An off-centre donor in a parabolic well and a perpendicular magnetic field

The confinement has ω_z = 4, and B = 0.2 lies along z. In effective atomic units and without spin, H = ½(p + A)² + 8(z − 2)² − 1/r, with A = (−0.1y, 0.1x, 0). Enclose E, the lowest level with L_z = m = −2, in the 3D continuum.

Bounds, including intermediate ones, are rounded outwards (lower ones down, upper ones up). Gaps and percentages come from the printed numbers.

In this sector H = H₀ − 1/r with H₀ = ½p² + 0.005ρ² + 8z² − 32z + 31.8, where ρ² = x² + y². Its transverse frequency is 0.1. Its spectrum in the sector starts at E₀ = 3·0.1 + 0.5·4 − 0.2 = 2.1.

Dropping the harmonic terms leaves the Coulomb level n = 3, so E ≥ −1/18 − 0.2. By the diamagnetic inequality, 0.275(p + A)² − 1/r ≥ −0.5/0.55. The rest of H is at least 1.3866, so E ≥ 0.4775. The tangent 0.005ρ² ≥ 0.1519 − 1.155/ρ² turns |m| = 2 into 1.3 and n into 2.3, so dropping the well in z, E ≥ −0.1427. Giving 0.1p² to the attraction puts its level n = 3 at −(1/18)/0.2. Then H₀ − 0.1p² starts at 2.3·√0.8 − 0.2 ≥ 1.8571. Together, E ≥ 1.5793. From above, the trial function r² e^(−λr) with nℓ = 3d has ⟨H⟩ = 0.5λ² − (1/3)λ + 31.8 + 16.06/λ², and λ = 2.5 gives E ≤ 36.6613.

To prove E ≥ ε, show that H − ε has no negative eigenvalue. For a share t of the kinetic energy, write H − ε = [t(p² + λ²)/2 − 1/r] + W. The bracket is diagonal in the Sturmians, which are Coulomb functions with the common exponent λ and ⟨1/r⟩ = 1. Its entries are tλn − 1, with n = radial nodes + ℓ + 1, so only the first few are negative. If W ≥ 0, then W ≥ WP(PWP)⁻¹PW for any projector P (Aronszajn), and with P on a few Sturmians that leaves a finite matrix. For one function φ, with w = ⟨s, Wφ⟩ on each Sturmian s, the determinant changes sign, so that one negative eigenvalue is lifted, if ⟨φ, Wφ⟩ + Σw²/(tλn − 1) < 0. Sturmians left out of a table have w = 0.

Take t = 0.16, λ = 1.8 and ε = 1.64. Then H₀ − 0.08p² starts at 2.3·√0.84 − 0.2 ≥ 1.9079. That is at least ε + tλ²/2 = 1.8992, so W ≥ 0. For the single Sturmian φ with nℓ = 3d,
  Wφ = [4.536/r + 28.54 + 0.005ρ² + 8z² − 32z]φ.
The table has each operator's element between s and φ at λ = 1. By scaling, w is their sum with the weights 28.54/1.8 ≈ 15.856, 0.005/1.8³ ≈ 8.5734e-4, 8/1.8³ ≈ 1.3717 and −32/1.8² ≈ −9.8765, plus 4.536 for s = φ.
s (nℓ) | overlap | ρ² | z² | z | w | tλn − 1 | w²/(tλn − 1)
3d | 3 | 36 | 6 | 0 | 60.37 | −0.136 | −26800
4d | −√6/2 | −18√6 | −3√6 | 0 | −29.54 | 0.152 | 5741
4f | 0 | 0 | 0 | 2√6 | −48.38 | 0.152 | 15400
5d | 0 | 36√21/7 | 6√21/7 | 0 | 5.408 | 0.44 | 66.47
5f | 0 | 0 | 0 | −√3 | 17.11 | 0.44 | 665.3
5g | 0 | −30√7/7 | 30√7/7 | 0 | 15.54 | 0.44 | 548.8
6d | 0 | −9√14/7 | −3√14/14 | 0 | −1.104 | 0.728 | 1.674
6g | 0 | 3√70/7 | −3√70/7 | 0 | −4.915 | 0.728 | 33.18
The last column and ⟨φ, Wφ⟩ = 60.37 add up to −4300 < 0. That lifts the bracket's only negative entry, so E ≥ 1.64.

Now P takes all Sturmians with n ≤ N. The upper bound is Rayleigh–Ritz's in the same shells, with its own λ, and both are checked in interval arithmetic.
N | functions | λ | t | lower | upper | gap/binding | seconds, given λ
3 | 1 | 1.8 | 0.16 | 1.6 | 37 | 180 | 0.01
4 | 3 | 1.9 | 0.13 | 1.7 | 15 | 67 | 0.01
5 | 6 | 2.1 | 0.099 | 1.76 | 6.5 | 24 | 0.02
7 | 15 | 2.5 | 0.069 | 1.80 | 3.8 | 10 | 0.01
9 | 28 | 2.5 | 0.065 | 1.82 | 2.88 | 5.3 | 0.01
12 | 55 | 2.5 | 0.06 | 1.830 | 2.38 | 2.8 | 0.02
16 | 105 | 2.5 | 0.056 | 1.850 | 2.10 | 1.3 | 0.03
22 | 210 | 4 | 0.025 | 1.871 | 1.961 | 0.45 | 0.08
30 | 406 | 5 | 0.0152 | 1.890 | 1.913 | 0.12 | 0.6
38 | 666 | 5 | 0.01484 | 1.8971 | 1.9012 | 0.021 | 3
The binding energy obeys 0.1988 ≤ E₀ − E ≤ 0.2029, and relative gaps use its lower end. The earlier lower bounds fall short of the best upper one by 1080% (free atom), 716% (diamagnetic inequality), 1030% (tangent), 162% (shared kinetic energy) and 131% (one-function projection).

Keeping only the lowest angular momenta, at N = 22 and the same λ, with t searched afresh:
max ℓ | its weight in ψ at N = 38 (uncertified) | lower | upper
2 | 0.2140 | 1.5 | 37
3 | 0.2607 | 1.6 | 13
4 | 0.0567 | 1.69 | 5.3
5 | 0.1057 | 1.74 | 3.5
6 | 0.0929 | 1.77 | 3.1

The best Ritz function's moments (uncertified), with the first trial's in brackets, are ⟨1/r⟩ ≈ 0.215 (0.833), ⟨ρ²⟩ ≈ 22.2 (1.92), ⟨z²⟩ ≈ 4.12 (0.320) and ⟨z⟩ ≈ 2.00 (0).

Other levels, bounded the same way:
sector | level | lower | upper | level − E ≥ | ≤
m = 0 | 1 | 1.7549 | 1.7564 | −0.1463 | −0.1407
m = −1 | 1 | 1.8440 | 1.8526 | −0.0572 | −0.0445

Varying a factor on the confining frequencies:
factor | E₀ | binding at least | at most
0.3 | 0.7 | 0.20076 | 0.20078
0.7 | 1.5 | 0.1988 | 0.2028
1 | 2.1 | 0.1988 | 0.2029